Stretching zero-point energy of 5-aminooxazole

Consider the 4 bonds to hydrogen of 5-aminooxazole (SMILES Nc1cnco1), leaving out all other motion: 1 is N–H (1.014 Å, a = 2.13 Å⁻¹); 2 is N–H (1.016 Å, a = 2.15 Å⁻¹); 3 is C–H (1.088 Å, a = 1.9 Å⁻¹); 4 is C–H (1.088 Å, a = 1.88 Å⁻¹). With Δrᵢ a bond's extension and aᵢ its Morse parameter, let xᵢ = aᵢΔrᵢ ∈ ℝ, pᵢ = −i∂/∂xᵢ and yᵢ = 1 − exp(−xᵢ). Wilson's kinetic matrix and B3LYP/def2-SVP force constants, rounded and without couplings under 0.4%, give symmetric matrices g and f. In cm⁻¹, H = p·gp + y·fy, with

p·gp = 81.3p₁² + 82.9p₂² + 65.5p₃² + 64.1p₄² − 4.2p₁p₂,
y·fy = 40700y₁² + 39300y₂² + 40600y₃² + 41900y₄².

Bound its lowest eigenvalue E. All claims are about this model, not about experiment.

Bounds, including any figure marked "at least", are rounded outwards (lower ones down, upper ones up); within lower bounds, ε and d·η/2 are rounded up, and the bonds' energies down, while the full N is shrunk slightly. The percentages below come from the printed numbers.

Uncoupled, each bond would be a Morse oscillator with energy √(gᵢᵢfᵢᵢ) − gᵢᵢ/4, in all 1798.7160 + 1784.2598 + 1614.3610 + 1622.8130 = 6820.1498. Since |2gᵢⱼpᵢpⱼ| ≤ ε(gᵢᵢpᵢ² + gⱼⱼpⱼ²) for ε = |gᵢⱼ|/√(gᵢᵢgⱼⱼ), and likewise for f, paying for the cross terms leaves the shares (0.974, 0.974, 1, 1) of the gᵢᵢ and (1, 1, 1, 1) of the fᵢᵢ. So E ≥ 1775.44 + 1761.17 + 1614.36 + 1622.81 = 6773.78, and with one quantum in bond 3 the next level is at least 9904.25.

Completing a square with any vector field F(x) gives p·gp ≥ div F − F·g⁻¹F. Take F = N(y − η) for a matrix N with diagonal d, so that div F = Σdᵢ(1 − yᵢ), and put η = f⁻¹d/2. What remains is a quadratic form, and

E ≥ tr N − d·η/2 whenever f − Nᵀg⁻¹N ⪰ 0.

For N = diag(1795.7, 1781.6, 1630.7, 1638.8) that matrix has the pivots 1010, 3.30, 1.79, 1.94, and E ≥ 6846.8 − 72.40. The choice N = √(gf) makes the matrix vanish. Its trace is half the sum of the harmonic frequencies 3261.5, 3277.7, 3575.3, 3672.2, which before their rounding is at least 6893.3032. It has d = (1818.89, 1804.84, 1630.74, 1638.84) and η = (0.0223, 0.0230, 0.0201, 0.0196), whose unrounded values give d·η/2 ≤ 73.4433. A rounded version that passes the test exactly is N = [1818.89, −22.77, 0, 0; −23.59, 1804.83, 0, 0; 0, 0, 1630.73, 0; 0, 0, 0, 1638.83], which gives 6819.837.

From above, take the product of exp(−bᵢ(1 − mᵢ)xᵢ + bᵢyᵢ), with b = (22.37, 21.77, 24.9, 25.57) and means ⟨y⟩ = m = (0.0223, 0.023, 0.0201, 0.0196). Its energy is 3373.214 (kinetic) + 3373.407 (variances) + 73.529 (m·fm). Ritz's method multiplies it by polynomials in y. Each distance below is to the best opposite bound, 6819.862243 or 6819.862244, relative to the anharmonic correction 73.4433.

method | bound | distance | time
N diagonal | ≥ 6774.40 | 62% | 20 ms
N on bonds that meet (6 entries) | ≥ 6819.8599 | 0.0032% | 20 ms
N full (16 entries) | ≥ 6819.8599 | 0.0032% | 4 ms
degree 0 (1 function) | ≤ 6820.16 | 0.41% | 20 ms
degree 2 (15 functions) | ≤ 6819.8667 | 0.0061% | 20 ms
degree 4 (70 functions) | ≤ 6819.862247 | 5.4×10⁻⁶% | 20 ms
degree 6 (210 functions) | ≤ 6819.862244 | 1.4×10⁻⁶% | 40 ms

Temple's inequality, with the variance 0.0003939 at degree 6 and the next level's bound 9904.25, gives E ≥ 6819.862243. That beats the full N. So 6819.862243 ≤ E ≤ 6819.862244 for 5-aminooxazole, and the uncoupled value is too high by at least 0.28.

Forcing some entries of N to zero, and maximizing its trace again, shows what the 5 kinds of pair with the largest |NᵢⱼNⱼᵢ| are worth; the loss is the fall in the lower bound. Couplings are relative to the geometric mean of the diagonal, and the correlation of the y's is the Ritz state's.

pairs | bonds | in g | in f | correlation | loss
(1,2) | N–H, N–H | −0.026 | 0 | −0.013 | 45
(1,3) | N–H, C–H | 0 | 0 | 0.000 | <0.3
(1,4) | N–H, C–H | 0 | 0 | 0.000 | <0.3
(2,3) | N–H, C–H | 0 | 0 | 0.000 | <0.3
(2,4) | N–H, C–H | 0 | 0 | 0.000 | <0.3

For other masses, recalculate the full N, and the Ritz value at degree 6 with b and m adapted to the new g. A deuteron on bond 1 makes g₁₁ = 43.39 and 6339.0250 ≤ E ≤ 6339.0281. A deuteron on bond 2 makes g₂₂ = 44.27 and 6343.3817 ≤ E ≤ 6343.3848. A deuteron on bond 3 makes g₃₃ = 35.33 and 6394.3300 ≤ E ≤ 6394.3323. A deuteron on bond 4 makes g₄₄ = 34.56 and 6391.7623 ≤ E ≤ 6391.7646. In this model deuterium therefore prefers bond 1 (N–H), by at least 4.3 cm⁻¹.

Gaps and ratios use the printed bounds unless stated. Intermediate decimals and uncertified values are each rounded from full precision. The final lower bound is from Temple's inequality. The rounded N that is printed proves less.